Lattice gas on the breathing kagome lattice, with V₁, V₂, V₃ and W

The infinite breathing kagome lattice has sites (0,0), (2,0), (0,2), repeated with periods (5,0) and (0,5), with metric R² = x² + xy + y². Each site has an occupation n = 0 or 1, and H = Σ V nᵢnⱼ + Σ W nᵢnⱼnₖ, counting each pair once, with couplings labelled by symmetry class. W acts on every image of the equilateral triangle (0,−3), (−3,0), (0,0) (1/3 per site).

class | R² | example | pairs per site
1 | 4 | (0,0) to (2,0) | 1
2 | 9 | (−3,0) to (0,0) | 1
3 | 19 | (−3,0) to (0,2) | 2

Bound the least energy per site E₀ at each density θ from 0 to 1, for (V₁, V₂, V₃, W) = (−3, 1, 1, 1), (8, 5, 3, −2), (10, 6, −1, 2), (4, −2, 1, −1) and (10, 1, 3, −2).

With spatial averages θ = ⟨n⟩, P = ⟨nᵢnⱼ⟩ and T = ⟨nᵢnⱼnₖ⟩, the energy per site is E = V₁P₁ + V₂P₂ + 2V₃P₃ + (1/3)WT. An inequality that holds in every state of a small cluster can be averaged over all the cluster's symmetry images. That makes it a linear constraint on these moments in any configuration, periodic or not. Below, a, b, c, … are the values on a cluster's sites, in order, and brackets give the classes of their pairs. Coexisting domains of two structures attain the chord between their points (θ, E). Kanamori's method proves a chord to be E₀ by writing E minus the chord as a sum of nonnegative terms.

For (−3, 1, 1, 1), E = −3P₁ + P₂ + 2P₃ + (1/3)T. A search of periodic cells suggests these structures, with moments (θ, P₁, P₂, P₃, T):
I: the empty lattice; (0, 0, 0, 0, 0); E = 0
II: particles only where x − y ≡ 0, 2, 13 mod 15 (9-site cell); (1/3, 1/3, 0, 0, 0); E = −1
III: vacancies only where x − y ≡ 0, 2, 13 mod 15 (9-site cell); (2/3, 2/3, 1/3, 1/3, 0); E = −1
IV: the full lattice; (1, 1, 1, 1, 1); E = 1/3

On the pair a (0,0), b (2,0) [in class 1], L₁ = ⟨b(1−a)⟩ = θ − P₁ ≥ 0.
Chord I–II is exact, as E + 3θ = 3L₁ + P₂ + 2P₃ + (1/3)T ≥ 0.
On the triangle a (−3,0), b (0,0), c (0,2) [bc in class 1; ab in 2; ac in 3], the integer N = a−b+c has ⟨N⟩ = θ and ⟨N²⟩ = 3θ − 2P₁ − 2P₂ + 2P₃, so N(N−1) ≥ 0 gives L₂ = θ − P₁ − P₂ + P₃ ≥ 0.
On (0,−3), (−3,0), (0,0) [all pairs in class 2], (a+b+c−1)(a+b+c−2) ≥ 0 gives L₃ = 1 − 3θ + 3P₂ ≥ 0.
Chord II–III is exact, as E + 1 = L₁ + 2L₂ + L₃ + (1/3)T ≥ 0.
On (−3,0), (0,0) [in class 2], L₄ = ⟨(1−a)(1−b)⟩ = 1 − 2θ + P₂ ≥ 0.
On (0,−3), (−3,0), (0,0) [all pairs in class 2; abc in T], ⟨a(1−b)(1−c) + b(1−a)(1−c) + c(1−a)(1−b)⟩ = 3θ − 6P₂ + 3T, so L₅ = θ − 2P₂ + T ≥ 0.
Chord III–IV is exact, as E − (4θ − 11/3) = L₁ + 2L₂ + (11/3)L₄ + (1/3)L₅ ≥ 0.

So at chemical potential μ the ground state has θ = 1/3 for −3 < μ < 0 and θ = 2/3 for 0 < μ < 4. A linear program at fixed θ also bounds E₀, starting from the range that the one-site moment leaves each term alone (Fréchet's inequalities). At the θ of II and III these already give E₀ ≥ −1 and −1, which they attain. The L add nothing there.

For (8, 5, 3, −2), E = 8P₁ + 5P₂ + 6P₃ − (2/3)T. The candidates are:
I: θ = 0, E = 0
V: particles only where x + y ≡ 0 mod 5 (3-site cell); (1/3, 0, 0, 0, 0); E = 0
VI: vacancies only where x + y ≡ 0 mod 5 (3-site cell); (2/3, 1/3, 1/3, 1/3, 0); E = 19/3
IV: θ = 1, E = 55/3

On the sites of L₅, ⟨ab(1−c) + ac(1−b) + bc(1−a)⟩ = 3P₂ − 3T, so L₆ = P₂ − T ≥ 0.
Chord I–V is exact, as E = (2/3)L₆ + 8P₁ + (13/3)P₂ + 6P₃ ≥ 0.
On (5,0), (0,2), (2,5) [all pairs in class 3], (a+b+c−1)(a+b+c−2) ≥ 0 gives L₇ = 1 − 3θ + 3P₃ ≥ 0.
On (0,0), (2,0), (0,2) [all pairs in class 1], (a+b+c−1)(a+b+c−2) ≥ 0 gives L₈ = 1 − 3θ + 3P₁ ≥ 0.
On the sites of L₅, L₉ = ⟨(1−a)(1−b)(1−c)⟩ = 1 − 3θ + 3P₂ − T ≥ 0.
Chord V–VI is exact, as E − (19θ − 19/3) = L₃ + 2L₇ + (8/3)L₈ + (2/3)L₉ ≥ 0.
On (−3,0), (0,2) [in class 3], L₁₀ = ⟨(1−a)(1−b)⟩ = 1 − 2θ + P₃ ≥ 0.
On the sites of L₁, L₁₁ = ⟨(1−a)(1−b)⟩ = 1 − 2θ + P₁ ≥ 0.
Chord VI–IV is exact, as E − (36θ − 53/3) = 3L₄ + (2/3)L₉ + 6L₁₀ + 8L₁₁ ≥ 0.
So θ = 1/3 for 0 < μ < 19 and θ = 2/3 for 19 < μ < 36.

For (10, 6, −1, 2), E = 10P₁ + 6P₂ − 2P₃ + (2/3)T. The candidates are:
I: θ = 0, E = 0
VII: particles only where x − y ≡ 0, 7, 8 mod 15 (9-site cell); (1/3, 0, 0, 1/3, 0); E = −2/3
VIII: vacancies only where x − y ≡ 0, 7, 8 mod 15 (9-site cell); (2/3, 1/3, 1/3, 2/3, 0); E = 4
IV: θ = 1, E = 44/3

On the sites of L₁₀, L₁₂ = ⟨b(1−a)⟩ = θ − P₃ ≥ 0.
Chord I–VII is exact, as E + 2θ = 2L₁₂ + 10P₁ + 6P₂ + (2/3)T ≥ 0.
Chord VII–VIII is exact, as E − (14θ − 16/3) = 2L₃ + (10/3)L₈ + 2L₁₂ + (2/3)T ≥ 0.
Chord VIII–IV is exact, as E − (32θ − 52/3) = (22/3)L₄ + (2/3)L₅ + 10L₁₁ + 2L₁₂ ≥ 0.
So θ = 1/3 for −2 < μ < 14 and θ = 2/3 for 14 < μ < 32.

For (4, −2, 1, −1), E = 4P₁ − 2P₂ + 2P₃ − (1/3)T. The candidates are:
I: θ = 0, E = 0
IX: particles only where x − y ≡ 0 mod 3 (9-site cell); (1/3, 0, 1/3, 0, 1/3); E = −7/9
X: vacancies only where x − y ≡ 0 mod 3 (9-site cell); (2/3, 1/3, 2/3, 1/3, 2/3); E = 4/9
IV: θ = 1, E = 11/3

Chord I–IX is exact, as E + (7/3)θ = 2L₂ + (1/3)L₅ + (2/3)L₆ + 6P₁ ≥ 0.
Chord IX–X is exact, as E − ((11/3)θ − 2) = 2L₂ + (1/3)L₅ + (2/3)L₆ + 2L₈ ≥ 0.
Chord X–IV is exact, as E − ((29/3)θ − 6) = 2L₂ + (1/3)L₅ + (2/3)L₆ + 6L₁₁ ≥ 0.
So θ = 1/3 for −7/3 < μ < 11/3 and θ = 2/3 for 11/3 < μ < 29/3.

For (10, 1, 3, −2), E = 10P₁ + P₂ + 6P₃ − (2/3)T. The candidates are:
I: θ = 0, E = 0
V: θ = 1/3, E = 0
XI: vacancies only where x − y ≡ 0, 3, 5, 8 mod 15 (9-site cell); (5/9, 2/9, 1/3, 2/9, 1/3); E = 11/3
X: θ = 2/3, E = 50/9
XII: vacancies only where 2x − y ≡ 0, 3, 14, 19, 20, 28 mod 35 (21-site cell); (5/7, 3/7, 4/7, 3/7, 4/7); E = 148/21
IV: θ = 1, E = 49/3

Chord I–V is exact, as E = (2/3)L₆ + 10P₁ + (1/3)P₂ + 6P₃ ≥ 0.
Chord V–XI is exact, as E − ((33/2)θ − 11/2) = (1/2)L₆ + 2L₇ + (10/3)L₈ + (1/6)L₉ ≥ 0.
On a (0,−3), b (−3,0), c (0,0), d (2,0), e (0,2), add these lines, whose means follow the arrows:
  −(a + b) − 2(c + d + e) → −8θ
  cd + ce + de → 3P₁
  ac + bc → 2P₂
  ad + be → 2P₃
  −abc → −T
Over 2⁵ states the least sum is −3, so L₁₃ = 3 − 8θ + 3P₁ + 2P₂ + 2P₃ − T ≥ 0.
Chord XI–X is exact, as E − (17θ − 52/9) = (1/3)L₆ + (16/9)L₇ + 3L₈ + (1/3)L₁₃ ≥ 0.
Chord X–XII is exact, as E − ((94/3)θ − 46/3) = (1/3)L₆ + (16/3)L₁₀ + 9L₁₁ + (1/3)L₁₃ ≥ 0.
Chord XII–IV is exact, as E − ((65/2)θ − 97/6) = (1/2)L₆ + (1/6)L₉ + 6L₁₀ + 10L₁₁ ≥ 0.
So θ = 1/3 for 0 < μ < 33/2, θ = 5/9 for 33/2 < μ < 17, θ = 2/3 for 17 < μ < 94/3 and θ = 5/7 for 94/3 < μ < 65/2. At θ = 1/3 the linear program's bound, with Fréchet's inequalities always kept, drops from 0 to −1/9 without L₆. No other single L matters there.

The searches whose results were kept took 0.4 s.